Sum-rule bounds on the polarizability of cis-diphosphene

cis-Diphosphene, HPPH, is a chain H–P–P–H with dihedral angle τ (0° is cis), with its middle bond along z, lying in the yz plane when planar. It has P–H = 1.43 Å, P–P = 2.05 Å, ∠HPP = 100° and τ = 0°. Ĥ is the Coulomb Hamiltonian of 10 electrons (22 more are frozen) in 10 orbitals: 5b₂² 6a₁² 6b₂² 7a₁² 2b₁² of Hartree–Fock (RHF) in aug-cc-pVDZ, and the 5 virtual combinations spanning their coupled response to an electric field along x. Its rounded integrals define a finite-basis problem, not the continuum one. Energies are in Eh, with totals counted from E(RHF) = −682.612 Eh. The Fock levels are 5b₂ −0.718 (70% on P), 6a₁ −0.549 (60% on P), 6b₂ −0.403 (72% on P), 7a₁ −0.398 (100% on P), 2b₁ −0.353 (100% on P), v₁ 0.032, v₂ 0.143, v₃ 0.238, v₄ 0.251 and v₅ 0.365. Percentages are uncertified weights of orbitals on sets of like atoms and, below, of vectors in excitations i → a of the RHF determinant (only the largest are listed).

ψ is the lowest of 4936 ¹A₁ states (in C₂v). An excited state n, at ω above it, has strength s = |⟨n|X|ψ⟩|², where X sums the electrons' coordinates. Bound α_xx = 2Σs/ω in atomic units, from the sums m_k = Σsωᵏ, which are expectation values in ψ, and a sharp floor under ω. Bounds are rounded outwards. Widths are taken from the printed bounds; other table entries, intermediate steps and diagnostics use unrounded values.

X takes ψ into 4836 excited ¹B₁ states, as 40% 2b₁ → v₂, 14% 7a₁ → v₃ and 13% 5b₂ → v₁. The lowest (89% 6b₂ → v₁) has ω ≥ Δ = 0.206. Both ψ and Δ come from an untimed diagonalization, and are then verified. The sums are m₀ = 9.72536, m₁ = 4.78483, m₂ = 2.50413 and m₃ = 1.37587. Putting every ω at Δ gives Unsöld's α_xx ≤ 2m₀/Δ = 19.451/0.206 ≈ 94.5. The mean is a₁ = m₁/m₀ = 0.49200, so by convexity α_xx ≥ 19.451/0.49200 ≈ 39.5. With the variance b₁² = m₂/m₀ − a₁² ≈ 0.01542, the worst case is a 2×2 matrix with elements a₁, b₁ and a* that has one level at Δ. That needs a* = 0.206 + 0.01542/(0.49200 − 0.206) ≈ 0.2599, so α_xx ≤ 19.451/(0.49200 − 0.01542/0.2599) ≈ 45.0. From m₃ the true element is a₂ ≈ 0.4670, and 19.451/(0.49200 − 0.01542/0.4670) ≈ 42.37 is a lower bound again. In general the sums through m_2k fix k Lanczos steps, and α_xx = 2m₀/(a₁ − b₁²/(a₂ − b₂²/…)). As the derivatives of 1/ω alternate in sign, this is too low when cut off after a_k (Gauss), and too high when closed by the a* that puts a pole at Δ (Radau):
k | a_k | b_k | a* | α_xx ≥ | ≤ | width/middle
1 | 0.4920 | 0.1242 | 0.2599 | 39.5 | 45.0 | 13%
2 | 0.4670 | 0.2053 | 0.4095 | 42.37 | 43.26 | 2.1%
3 | 1.140 | 0.5271 | 0.5866 | 42.64 | 42.87 | 0.54%
4 | 1.235 | 0.5077 | 0.6038 | 42.716 | 42.774 | 0.14%
5 | 1.244 | 0.7440 | 1.070 | 42.736 | 42.759 | 0.054%
6 | 1.640 | 0.7367 | 1.158 | 42.7464 | 42.7546 | 0.019%

The 6 steps take 190 ms. At k = 2, Gauss puts the rounded strengths 4.375 at 0.355 and 5.350 at 0.604, and Radau 0.831 at 0.206, 6.942 at 0.470 and 1.952 at 0.693. The uncertified spectrum's main lines are 2.33 at 0.316 (91% 2b₁ → v₂), 1.22 at 0.450 (44% 7a₁ → v₃) and 4.29 at 0.577 (52% 6a₁ → v₄). Radau's pole at Δ gives 19% of its bound, but the real level only 3.2% of α_xx. The upper side has 58% of the unrounded slack. The oscillator strengths sum to 2m₁ = 9.57, against 10 active electrons.

For comparison, coupled Hartree–Fock with all electrons and all of aug-cc-pVDZ gives α_xx = 44.2 (uncertified). At a frequency ν < 0.206, 2/ω becomes 1/(ω − ν) + 1/(ω + ν). At k = 6, the ν² coefficient of α_xx lies in [272.9, 275.4], and α_xx(ν) in:
ν | k = 1 | k = 2 | k = 6
0.062 | [40.1, 46.9] | [43.3, 44.7] | [43.833, 43.855]
0.12 | [42.0, 54.2] | [46.2, 49.7] | [47.28, 47.42]
0.19 | [46.4, 134.5] | [54.2, 95.5] | [58.2, 63.8]